Certified bond orders and charges of a C₁₀H₁₀ hydrocarbon with one triangle in the Pariser–Parr–Pople model

The molecule is C₁₀H₁₀, with the SMILES C=CC(=C)C=CC=C1C=C1. Its 10 carbons, numbered in that order, have one π orbital each, and the 10 bonds are 1–2–3–4, 5–6–7–8–9–10, 3–5 and 8–10. The Hamiltonian is H = −t Σ hᵢⱼ + U Σ nᵢ↑nᵢ↓ + Σ Vᵢⱼ(nᵢ − 1)(nⱼ − 1), where hᵢⱼ = Σσ (c†ᵢσ cⱼσ + h.c.) hops along a bond. Here t = 2.4 eV and U = 11.26 eV. The geometry is idealized as flat, with bonds of 1.4 Å, regular rings, radial bonds from the rings and 120° angles in the chains; 1–2–3–5, 2–3–5–6, 3–5–6–7, 5–6–7–8 and 6–7–8–10 are trans. The last sum has each pair of atoms once. At r Å apart, Vᵢⱼ is Ohno's form U/√(1 + (Ur/14.4)²) rounded to 0.01 eV, which at the shortest distances gives 7.59 eV at 1.40 Å, 5.25 eV at 2.425 Å and 4.81 eV at 2.705 Å.

Consider the lowest state of this finite lattice model with 10 π electrons and total spin S = Sᶻ = 0, or the equal mixture if there are several. We bound its expectation values of 12 local operators X, such as h₁₂, n₇, n₉↑n₉↓ and S₁·S₂. A bond's order is ⟨hᵢⱼ⟩/2.

Bounds are rounded outwards (lower ones down, upper ones up, after a tiny safety margin that can shift even round values). Ratios and percentages come from the printed numbers.

The Hückel levels are −5.377, −4.655, −3.013, −1.673, −0.317, 1.436, 2.400 (twice), 3.983 and 4.816 eV, so 10 free electrons close a shell below a gap of 1.753 eV. Atom by atom, the frontier orbitals are (0.07, 0.01, −0.07, −0.54, 0.52, 0.14, −0.50, −0.21, 0.24, 0.24) at −0.317 eV and (0.50, −0.30, −0.32, 0.54, −0.05, 0.35, −0.16, −0.25, 0.16, 0.16) at 1.436 eV. A Lanczos vector of spin 0 over 63,504 determinants shows that the lowest singlet has ⟨H⟩ ≤ −20.8439 eV, against −19.3062 eV for the best determinant found, a correlation energy of 1.5377 eV. So that singlet's ⟨X⟩ lies between the least and greatest values over all moments that obey its ceiling on ⟨H⟩, make ⟨A†B⟩ a positive semidefinite matrix, and have ⟨A†Z⟩ = 0 for Z = Σnᵢ − 10 and the total Sᶻ and S⁺. They are also invariant under spin rotations. A and B run over 1, cᵢσ, nᵢ, nᵢ↑nᵢ↓, cᵢ↑cᵢ↓ and the spins Sᵢ and the families below, together with adjoints, spin-rotated images and i ↔ j.

level | added | moments | ⟨H⟩ ≥ | room under the ceiling | room/correlation energy | seconds for all X
1 | nᵢ↓cᵢ↑ on the 10 atoms | 470 | −24.1783 | 3.3344 | 217% | 3.8
2 | c†ᵢσ cⱼσ′ and cᵢσ cⱼσ′ on the 10 bonds | 1015 | −21.5259 | 0.6820 | 44% | 25
3 | Sᶻᵢcⱼ↑ + S⁻ᵢcⱼ↓ on the 10 bonds | 1464 | −21.3489 | 0.5050 | 33% | 62
4 | stationarity conditions, ⟨[H, A†B]⟩ = 0, true of any eigenstate, for A and B of the form cᵢ↑ or nᵢ↓cᵢ↑ | 1634 | −21.3482 | 0.5043 | 33% | 77

Each end of each interval on ⟨X⟩ has its own verified certificate.

X | free electrons | level 1 | level 2 | level 3 | level 4 | trial state
h₁₂ | 1.827 | [−0.15, 2.01] | [1.02, 1.98] | [1.170, 1.965] | [1.171, 1.965] | 1.740
h₂₃ | 0.800 | [−0.69, 1.90] | [0.14, 1.42] | [0.194, 1.299] | [0.194, 1.298] | 0.697
h₃₄ | 1.538 | [−0.44, 2.01] | [0.75, 1.88] | [0.878, 1.850] | [0.879, 1.848] | 1.569
h₃₅ | 0.956 | [−0.67, 1.95] | [0.24, 1.54] | [0.311, 1.430] | [0.312, 1.429] | 0.772
h₈,₁₀ | 1.034 | [−0.69, 1.96] | [−0.01, 1.54] | [0.081, 1.412] | [0.254, 1.273] | 0.633
h₁₂ − h₈,₁₀ | 0.793 | [−1.39, 2.54] | [−0.09, 1.81] | [0.124, 1.725] | [0.250, 1.572] | 1.107
n₇ | 1.282 | [0.27, 1.89] | [0.71, 1.52] | [0.785, 1.457] | [0.939, 1.309] | 1.136
n₉ | 0.765 | [0.13, 1.78] | [0.49, 1.33] | [0.544, 1.269] | [0.752, 1.124] | 0.897
n₇↑n₇↓ | 0.411 | [−0.01, 0.90] | [0.03, 0.56] | [0.064, 0.513] | [0.108, 0.430] | 0.264
n₉↑n₉↓ | 0.146 | [−0.01, 0.82] | [0.00, 0.39] | [0.016, 0.346] | [0.053, 0.262] | 0.134
S₁·S₂ | −0.313 | [−0.75, 0.75] | [−0.62, −0.18] | [−0.598, −0.229] | [−0.597, −0.229] | −0.442
S₈·S₁₀ | −0.100 | [−0.72, 0.72] | [−0.40, 0.17] | [−0.330, 0.123] | [−0.313, 0.118] | −0.029

Level 3 proves that bond 1–2 has a higher order than 8–10. No level proves that the interaction lowers ⟨n₉↑n₉↓⟩, that the interaction lowers ⟨S₁·S₂⟩, that atom 7 has a negative π charge or that atom 9 has a positive π charge, as in the trial state. Subtracting level 4's intervals of h₁₂ and h₈,₁₀ would give [−0.102, 1.711], 1.37 times as wide as bounding the difference itself. Stationarity narrows the intervals by 0.1% for h₂₃ up to 49% for n₉.

A worse trial state raises the ceiling. At level 3 the interval for h₈,₁₀ then grows like this:

ceiling raised by | room | interval | width/√room
0 | 0.5050 | [0.081, 1.412] | 1.9
0.5 | 1.0050 | [−0.120, 1.624] | 1.7
2 | 2.5050 | [−0.517, 1.906] | 1.5
8 | 8.5050 | [−1.586, 2.001] | 1.2

From the first row to the third, the width goes as the room to the power 0.37.